Barta's rule for the spin-1/2 XXZ model on a strip of three triangles

The bonds ⟨ij⟩ are 1–2, 1–3, 2–3, 2–4, 3–4, 3–5, 4–5. H = Σ J [SᵢˣSⱼˣ + SᵢʸSⱼʸ + Δ SᵢᶻSⱼᶻ], in the sector whose total Sᶻ is N below its maximum. Does Barta's rule, that E₀ ≥ min Hψ/ψ for positive ψ, apply to the lowest level E₀ of the sector named? Enclose that level.
  (a) N = 2; J = 4; Δ = 1; odd under the site swap (1 5)(2 4)
  (b) N = 2; J = 4; Δ = 0; odd under the site swap (1 5)(2 4)
  (c) N = 2; J = 4; Δ = 3; odd under the site swap (1 5)(2 4)
  (d) N = 2; J = 8 on 1–3, 2–4, 3–5 and 4 elsewhere; Δ = 1/2; odd under the site swap (1 5)(2 4)

Bounds are rounded outwards (lower ones down, upper ones up). Percentages come from the rounded numbers as printed.

(a) The amplitudes (with their weights) are ψ₁ on ↓↓↑↑↑ (2), ψ₂ on ↓↑↓↑↑ (2), ψ₃ on ↓↑↑↓↑ (2), ψ₄ on ↑↓↓↑↑ (2). Configurations unrelated to these vanish in this sector. The weight w counts the configurations that share an amplitude, up to a sign. H is symmetric for the squared norm Σ wψ², and ⟨H⟩ = Σ wψ(Hψ)/Σ wψ². Now
  (Hψ)₁ = ψ₁ + 2ψ₂ + 2ψ₃ + 2ψ₄
  (Hψ)₂ = 2ψ₁ − ψ₂ + 2ψ₃ + 2ψ₄
  (Hψ)₃ = 2ψ₁ + 2ψ₂ − 3ψ₃ − 2ψ₄
  (Hψ)₄ = 2ψ₁ + 2ψ₂ − 2ψ₃ − 5ψ₄
The rule needs every off-diagonal element of H to be negative or zero. Around ψ₂ → ψ₁ → ψ₃ → ψ₂ the elements are 2, 2, 2. An odd number are positive, and changing the signs of amplitudes keeps the elements' product. So they cannot all be made negative, and the rule does not apply.

For an upper bound, ψ = (−2, −3, 5, 7) has Hψ = (16, 23, −39, −55) and ⟨H⟩ = (−64 − 138 − 390 − 770)/(8 + 18 + 50 + 98) = −227/29 ≤ −7.8275. Yet (3, 2, 1, 1) goes to (11, 8, 5, 3), from which the rule would give the false E₀ ≥ 3.

Making every off-diagonal element negative can only lower E₀, as replacing ψ by |ψ| shows, and then the rule holds. That matrix maps (6, 7, 9, 12) to (−50, −61, −77, −104), so E₀ ≥ −61/7 ≥ −8.7143. Completing squares keeps the signs:
  ⟨ψ|H + 8|ψ⟩ = (2/3)(2ψ₁ + 2ψ₂ − 2ψ₃ + 3ψ₄)² + (2/33)(10ψ₁ + 10ψ₂ + 11ψ₃)² + (2/319)(−26ψ₁ + 29ψ₂)² + (146/29)ψ₁² ≥ 0,
so E₀ ≥ −8.

Hence −8 ≤ E₀ ≤ −7.8275, a gap of 3.6% of the trial energy's depth below the best unsymmetrized configuration (at −3). Numerically (uncertified) E₀ ≈ −7.8284, so the lower bound has over 99% of the slack.

(b) Now
  (Hψ)₁ = 2ψ₂ + 2ψ₃ + 2ψ₄
  (Hψ)₂ = 2ψ₁ + 2ψ₃ + 2ψ₄
  (Hψ)₃ = 2ψ₁ + 2ψ₂ − 2ψ₄
  (Hψ)₄ = 2ψ₁ + 2ψ₂ − 2ψ₃ − 2ψ₄
Around ψ₂ → ψ₁ → ψ₃ → ψ₂ the elements are 2, 2, 2, so again the rule does not apply.

For an upper bound, ψ = (−2, −2, 3, 4) has Hψ = (10, 10, −16, −22) and ⟨H⟩ = (−40 − 40 − 96 − 176)/(8 + 8 + 18 + 32) = −16/3 ≤ −5.3333. Yet (2, 2, 1, 1) goes to (8, 8, 6, 4), from which the rule would give the false E₀ ≥ 4.

With its off-diagonal elements made negative, H maps (3, 3, 3, 4) to (−20, −20, −20, −26), so E₀ ≥ −20/3 ≥ −6.6667. Better,
  ⟨ψ|H + 11/2|ψ⟩ = (1/7)(4ψ₁ + 4ψ₂ − 4ψ₃ + 7ψ₄)² + (1/427)(61ψ₁ + 12ψ₂ + 44ψ₃)² + (7/4453)(73ψ₂ + 44ψ₃)² + (83/73)ψ₃² ≥ 0,
so E₀ ≥ −11/2.

Hence −5.5 ≤ E₀ ≤ −5.3333, a gap of 3.1% of the trial energy's depth below the best unsymmetrized configuration (at 0). Numerically E₀ ≈ −5.3382, so the lower bound has 97% of the slack.

(c) Now
  (Hψ)₁ = 3ψ₁ + 2ψ₂ + 2ψ₃ + 2ψ₄
  (Hψ)₂ = 2ψ₁ − 3ψ₂ + 2ψ₃ + 2ψ₄
  (Hψ)₃ = 2ψ₁ + 2ψ₂ − 9ψ₃ − 2ψ₄
  (Hψ)₄ = 2ψ₁ + 2ψ₂ − 2ψ₃ − 11ψ₄
Around ψ₂ → ψ₁ → ψ₃ → ψ₂ the elements are 2, 2, 2, so again the rule does not apply.

For an upper bound, ψ = (−1, −2, 4, 6) has Hψ = (13, 24, −54, −80) and ⟨H⟩ = (−26 − 96 − 432 − 960)/(2 + 8 + 32 + 72) = −757/57 ≤ −13.2807. Yet (3, 3, 1, 1) goes to (19, 1, 1, −1), from which the rule would give the false E₀ ≥ −1.

With its off-diagonal elements made negative, H maps (2, 3, 5, 7) to (−24, −37, −69, −97), so E₀ ≥ −97/7 ≥ −13.8572. Better,
  ⟨ψ|H + 27/2|ψ⟩ = (1/5)(4ψ₁ + 4ψ₂ − 4ψ₃ + 5ψ₄)² + (1/145)(36ψ₁ + 36ψ₂ + 29ψ₃)² + (1/7453)(−236ψ₁ + 257ψ₂)² + (3441/257)ψ₁² ≥ 0,
so E₀ ≥ −27/2.

Hence −13.5 ≤ E₀ ≤ −13.2807, a gap of 5.1% of the trial energy's depth below the best unsymmetrized configuration (at −9). Numerically E₀ ≈ −13.2927, so the lower bound has 95% of the slack.

(d) Now
  (Hψ)₁ = 2ψ₂ + 4ψ₃ + 4ψ₄
  (Hψ)₂ = 2ψ₁ + 2ψ₃ + 2ψ₄
  (Hψ)₃ = 4ψ₁ + 2ψ₂ − 2ψ₃ − 4ψ₄
  (Hψ)₄ = 4ψ₁ + 2ψ₂ − 4ψ₃ − 7ψ₄
Around ψ₂ → ψ₁ → ψ₃ → ψ₂ the elements are 2, 4, 2, so again the rule does not apply.

For an upper bound, ψ = (−3, −1, 4, 6) has Hψ = (38, 14, −46, −72) and ⟨H⟩ = (−228 − 28 − 368 − 864)/(18 + 2 + 32 + 72) = −12. Yet (3, 2, 1, 1) goes to (12, 10, 10, 5), from which the rule would give the false E₀ ≥ 4.

With its off-diagonal elements made negative, H maps (7, 5, 8, 12) to (−90, −54, −102, −154), so E₀ ≥ −90/7 ≥ −12.8572. Better,
  ⟨ψ|H + 37/3|ψ⟩ = (1/6)(6ψ₁ + 3ψ₂ − 6ψ₃ + 8ψ₄)² + (1/132)(42ψ₁ + 21ψ₂ + 44ψ₃)² + (25/924)(14ψ₁ − 15ψ₂)² + (577/42)ψ₂² ≥ 0,
so E₀ ≥ −37/3.

Hence −12.3334 ≤ E₀ ≤ −12, a gap of 3.7% of the trial energy's depth below the best unsymmetrized configuration (at −3). Numerically E₀ ≈ −12.0117, so the lower bound has 96% of the slack.